Ground state of a quantum tree with six Dirichlet ends

The wires are AB, BC, BD, CE, EF, EG, EH, GJ, HI, HK, CO, FO, FO, GO, JO, JO of length 1. On each, the Hamiltonian is −d²/dx². At an end marked O, ψ = 0. At the vertices A to K, ψ is continuous and its outgoing slopes add up to zero. Bound the lowest level λ₁.

Bounds are rounded outwards (lower ones down, upper ones up), and the tabulated energies are rounded up. Gaps come from the printed bounds.

The total length is 16, and cutting AB, BC, BD, EH, HI or HK would isolate a part from O, so rearrangement onto an interval with one free end gives λ₁ ≥ π²/1024 ≥ 0.00963.

The torsion function w solves −w″ = 1. Its vertex values, named after the vertices, obey Σ(own − neighbour's)/ℓ = Σℓ/2, summed over a vertex's wires, of lengths ℓ:

2A − 2B = 1
−2A + 6B − 2C − 2D = 3
−2B + 6C − 2E = 3
−2B + 2D = 1
−C + 4E − F − G − H = 2
−2E + 6F = 3
−2E + 6G − 2J = 3
−2E + 6H − 2I − 2K = 3
−2H + 2I = 1
−2G + 6J = 3
−2H + 2K = 1

So (A, B, C, D, E, F, G, H, I, J, K) = (616, 573, 358, 616, 372, 167, 204, 587, 630, 111, 630)/86.

wire | ℓ | w, with x from the first end | maximum | ∫w | ∫w²
AB | 1 | 308/43 − x²/2 | 308/43 at A | 6.996 | 48.97
BC | 1 | 573/86 − 2x − x²/2 | 6.663 at B | 5.496 | 30.73
BD | 1 | 573/86 + x − x²/2 | 308/43 at D | 6.996 | 48.97
CE | 1 | 179/43 + 57x/86 − x²/2 | 4.382 at x = 57/86 | 4.328 | 18.73
EF | 1 | 186/43 − 81x/43 − x²/2 | 186/43 at E | 3.217 | 10.82
EG | 1 | 186/43 − 125x/86 − x²/2 | 186/43 at E | 3.432 | 12.10
EH | 1 | 186/43 + 3x − x²/2 | 6.826 at H | 5.659 | 32.55
GJ | 1 | 102/43 − 25x/43 − x²/2 | 102/43 at G | 1.915 | 3.77
HI | 1 | 587/86 + x − x²/2 | 315/43 at I | 7.159 | 51.27
HK | 1 | 587/86 + x − x²/2 | 315/43 at K | 7.159 | 51.27
CO | 1 | 179/43 − 315x/86 − x²/2 | 179/43 at C | 2.165 | 6.13
FO | 1 | 167/86 − 62x/43 − x²/2 | 1.942 at F | 1.054 | 1.43
FO | 1 | 167/86 − 62x/43 − x²/2 | 1.942 at F | 1.054 | 1.43
GO | 1 | 102/43 − 161x/86 − x²/2 | 102/43 at G | 1.269 | 2.08
JO | 1 | 111/86 − 34x/43 − x²/2 | 1.291 at J | 0.729 | 0.67
JO | 1 | 111/86 − 34x/43 − x²/2 | 1.291 at J | 0.729 | 0.67

For a positive function, the least value of −w″/w is a lower bound (Barta), so λ₁ ≥ 1/max w ≥ 0.1365. As a trial state, w gives λ₁ ≤ ∫w/∫w² ≈ 59.36/321.6, at most 0.1846.

Grounding one more vertex (ψ = 0 there) gives a lowest level of at most λ₂. The new torsion function peaks at 6.568 for A, 291/47 for B, 5.509 for C, 6.568 for D, 5 for E, 114/17 for F, 86/13 for G, 5.940 for H, 70/11 for I, 78/11 for J and 70/11 for K. With E grounded it has A = 5, B = 9/2, C = 2, D = 5, F = 1/2, G = 3/4, H = 5/2, I = 3, J = 3/4, K = 3 and peaks at A and at D, so Barta gives λ₂ ≥ 0.200.

With more digits, the energy of w is 59.3566/321.585 ≈ 0.184575, and its variance is 16/321.585 − 0.184575² ≈ 0.01569. Temple's bound is 0.184575 − 0.01569/(0.2 − 0.184575), which leaves nothing. Each further step solves −v″ = w and replaces w by v. The table gives its energy and variance, and Temple's bound both with λ₂ ≥ 0.2 and with λ₂ ≥ 0.278, which an exact count of levels proves.

step | upper | variance | lower, with 0.2 | with 0.278 | smaller gap/upper | time so far
1 | 0.1846 | 0.01569 | no bound | 0.0166 | 91% | <1 ms
2 | 0.17472 | 0.000225 | 0.1658 | 0.1725 | 1.3% | 2 ms
3 | 0.1744372 | 9.45×10⁻⁶ | 0.174067 | 0.174345 | 0.053% | 4 ms
4 | 0.174407 | 1.82×10⁻⁶ | 0.174335 | 0.174389 | 0.010% | 6 ms